Two proposed lower bounds for three attracting masses, 1, 2 and 9

In the 3D continuum (ħ = 1), three particles with masses 1, 2 and 9 have
H = p₁²/2 + p₂²/4 + p₃²/18 − 3/r₁₂ − 2/r₁₃ − 2/r₂₃.
E is the bottom of the spectrum at zero total momentum.
Test these claims.
(a) E is concave in the inverse masses and couplings, so they may be replaced by their means, 29/54 and 7/3. Hall and Post's bound then gives E ≥ −(9/8)·(7/3)²/(29/54).
(b) Pair 23 has at least −36/11, and particle 1, with reduced mass 11/12, is bound best when the pair is one point, so E ≥ −36/11 − (11/12)·5²/2.

Final and intermediate bounds are rounded outwards (lower ones down, upper ones up) unless marked otherwise, with their coefficients rounded in the safe direction. Gaps come from the printed bounds.

1. A trial state. Any state's mean energy bounds E from above. Put r₁₂ = x + y, r₁₃ = x + z, r₂₃ = y + z, with volume r₁₂r₁₃r₂₃ dx dy dz. For the weight exp(−αx − βy − γz), let Π = αβγ. In units of 1/Π³, the overlap (the integral of 1) is 2(α + β + γ)(αβ + αγ + βγ) − 4Π, and the integral of 1/r₁₂ is 2α²β² + (α + β + γ)Π. By parts, ψ = e^(−F) has ⟨p²⟩ = ⟨∇²F⟩/2. Take ψ = exp(−r₁₂ − 3r₁₃/2 − 5r₂₃/2).
ψ² has (α, β, γ) = (5, 7, 8), Π = 280 and overlap 2·20·131 − 4·280 = 4120. 1/r₁₂ gives 2·35² + 5600 = 8050, 1/r₁₃ gives 2·40² + 5600 = 8800 and 1/r₂₃ gives 2·56² + 5600 = 11872.
Then p₁² gives 8050 + (3/2)·8800 = 21250, p₂² gives 8050 + (5/2)·11872 = 37730 and p₃² gives (3/2)·8800 + (5/2)·11872 = 42880. The kinetic energy is (1/2)·21250 + (1/4)·37730 + (1/18)·42880 = 403915/18 and the net attraction is 3·8050 + 2·8800 + 2·11872 = 65494.
Multiplying the exponents by λ gives ⟨H⟩ ≤ 5.4466λ² − 15.896λ. At λ ≈ 1.459, E ≤ −15.896²/(4·5.4466) ≤ −11.59.

2. A bound that holds. Each of these momenta is conjugate to its pair's separation, and is squared using p₁ + p₂ + p₃ = 0:
k₁₂ = 2p₁/3 − p₂/3, k₁₂² = 2p₁²/3 + p₂²/3 − 2p₃²/9
k₁₃ = 0.8p₁ − p₃/5, k₁₃² = 0.8p₁² − 0.16p₂² + p₃²/5
k₂₃ = 0.6p₂ − 0.4p₃, k₂₃² = −0.24p₁² + 0.6p₂² + 0.4p₃²
The kinetic energy is at least 13k₁₂²/28 + 50k₁₃²/161 + 50k₂₃²/207, term by term:
p₁²: (2/3)(13/28) + 0.8·(50/161) − 0.24·(50/207) = 1/2
p₂²: (1/3)(13/28) − 0.16·(50/161) + 0.6·(50/207) = 1/4
p₃²: −(2/9)(13/28) + 0.2·(50/161) + 0.4·(50/207) = 1/18
As ak² − g/r ≥ −g²/(4a), E ≥ −(9/(13/28) + 4/(50/161) + 4/(50/207))/4 = −3967/325 ≥ −12.21.

3. The claims.
(a) comes to −11.41 (rounded down), and is false: the trial state lies at least 0.18 below it. Concavity runs the other way: the symmetric system is the mean of the six relabellings of this one, so its energy is at least E.
(b) comes to −14.74 (rounded down), and is sound. In Jacobi coordinates the kinetic energy has no cross term, and at fixed r₂₃ the outer part can be shared as 3 : 2 between two atoms.

Result: −12.21 ≤ E ≤ −11.59. Relative to the trial state's total binding, 11.59, the gaps are 5.3% (shared kinetic energy) and 27.2% (claim (b)).